Pairing of 21 active spin-½ atoms in shells of a 2:1 oblate trap: quasi-spin bounds

Above two frozen levels, the model keeps three levels at ε = 0, 1, 2 (in model units), with room for 4, 6, 9 time-reversed pairs. Of the 21 spin-½ atoms, one in level 2 stays unpaired (seniority 1), and its fixed energy 1 is left out. With p_j pairs in level j, and S₊ = Σ S_j₊ creating a pair in any state,
H = 2 p₂ + 4 p₃ − G S₊S₋, G = 0.3.
Bound the lowest energy E in this sector.

Bounds are rounded outwards (lower ones down, upper ones up), and the terms that go into them to the safe side. Gaps come from the printed numbers, unless stated otherwise.

Blocking leaves Ω = 4, 5, 9 places for 10 pairs. The levels are quasi-spins 2, 5/2, 9/2, with S_j₊S_j₋ = p_j(Ω_j − p_j + 1). The Fermi sea p = (4, 5, 1) gives E ≤ 14 − 0.3·(4·1 + 5·1 + 1·9) = 8.6. The total quasi-spin is ≤ 9, so its Casimir gives S₊S₋ ≤ 10·9 = 90 and E ≥ 14 − 0.3·90 = −13. The state φ that attains 90 fills each level to 5/9, and has energy (5/9)·46 − 27 ≤ −1.44.

Schur complement. The state φ draws 10 of 18 places without replacement, so its energy variance is (10·8/17)·[164/18 − (46/18)²] ≤ 12.143. Orthogonal to φ the quasi-spin is ≤ 8, so S₊S₋ ≤ 9·8 and H ≥ 14 − 0.3·72 = −7.6. With φ's energy rounded down, the lower root of (−1.445 − E)(−7.6 − E) = 12.143 gives E ≥ −9.18.

Pair vibrations (RPA). Close the lowest two levels, with nine pairs and energy 10. Let b = S_j₋/√Ω_j above and S_j₊/√Ω_j below. Then b†b is at most the number of excitations and [b, b†] ≤ 1, so Bogoliubov's sum of squares for true bosons, if stable, still bounds H from below. Give the bosons the coupling 0.064, and bound the other 0.236 of G by the Casimir. The modes solve
4/z + 5/(z − 2) + 9/(4 − z) = 1/0.064.
At z = 3.064 the left side is at most 1.306 + 4.700 + 9.616 < 1/0.064, so this chemical potential is stable, and the roots below that are ≤ 0.249 and 2.687. Their shifts from the closed levels give the zero-point energy, and the extra pair counts at the chemical potential, so E ≥ 10 + 3.064 − (0.249 − 0) − (2.687 − 2) − 0.236·90 ≥ −9.12.

Barta. No off-diagonal element of H is positive, so E is at least the least local energy Hψ/ψ of any ψ > 0. With the amplitude Π x_j^p_j on each placement of the 10 pairs, Hψ/ψ = Σ 2ε_j p_j − G[10 + (Σ p_j/x_j)(Σ (Ω_j − p_j) x_j)]. For x = 1, 0.79, 0.53, the five lowest of the 29 fillings p and the highest are
(4, 5, 1): 14 − 0.3·(10 + 12.216·4.24) ≥ −4.54
(1, 0, 9): 36 − 0.3·(10 + 17.982·6.95) ≥ −4.50
(4, 0, 6): 24 − 0.3·(10 + 15.321·5.54) ≥ −4.47
(4, 4, 2): 16 − 0.3·(10 + 12.837·4.5) ≥ −4.33
(4, 1, 5): 22 − 0.3·(10 + 14.7·5.28) ≥ −4.29
(0, 5, 5): 30 − 0.3·(10 + 15.764·6.12) ≥ −1.95
So E ≥ −4.54.

Two-level pieces. Write H as a sum of two pieces, each with one step of the spectrum and a share of G, so that E is at least the sum of their minima. With q pairs above level k, a piece is tridiagonal in q, for two quasi-spins that Perron–Frobenius makes maximal.
k | piece | quasi-spins | q | lowest ≥
1 | 2 q − 0.123 S₊S₋ | 2, 7 | 6 to 10 | 3.205
2 | 2 q − 0.177 S₊S₋ | 9/2, 9/2 | 1 to 9 | −7.408
Piece 1 has diagonal (4.866, 6.374, 8.374, 10.866, 13.85) and off-diagonal −0.123·(√224, √336, 18, √200). Shifted by −3.205, its pivots are 1.66, 1.13, 0.665, 0.294, 0.36 > 0.
Summing both, E ≥ −4.21.

The projected BCS state (S₁₊ + 0.71 S₂₊ + 0.48 S₃₊)¹⁰|blocked⟩/10! has a squared norm of about 9.45, the t¹⁰ coefficient of (1 + t)⁴ (1 + 0.5041 t)⁵ (1 + 0.2304 t)⁹. It has ⟨p⟩ ≈ 3.10, 3.12, 3.78 and, from unrounded values, Σ 2ε_j⟨p_j⟩ ≤ 21.36605 and ⟨S₊S₋⟩ ≥ 83.23182, so E ≤ 21.36605 − 0.3·83.23182 ≤ −3.6034. Barta's least and greatest local energies Hψ/ψ for a converged ψ > 0 (29 components, 10 ms) give −3.6057 ≤ E ≤ −3.6056, with ⟨p⟩ ≈ 3.10, 3.12, 3.78. That upper bound is a gain of 12.2056 on the sea, of which this projected state misses 0.018%.

The column G = 0.3 gives the gap from each lower bound above to −3.6056, as a share of that gain. The other two use their own gains, and retuned, unrounded bounds.
method | G = 0.075 | G = 0.3 | G = 1.2 | time
Casimir | 888% | 77% | 15% | <1 ms
Schur | 838% | 46% | 0.71% | <1 ms
bosons | 177% | 45% | 9.4% | 30 ms
Barta | 128% | 7.7% | 0.40% | 20 ms
two-level pieces | 52% | 5.0% | 0.22% | 7 ms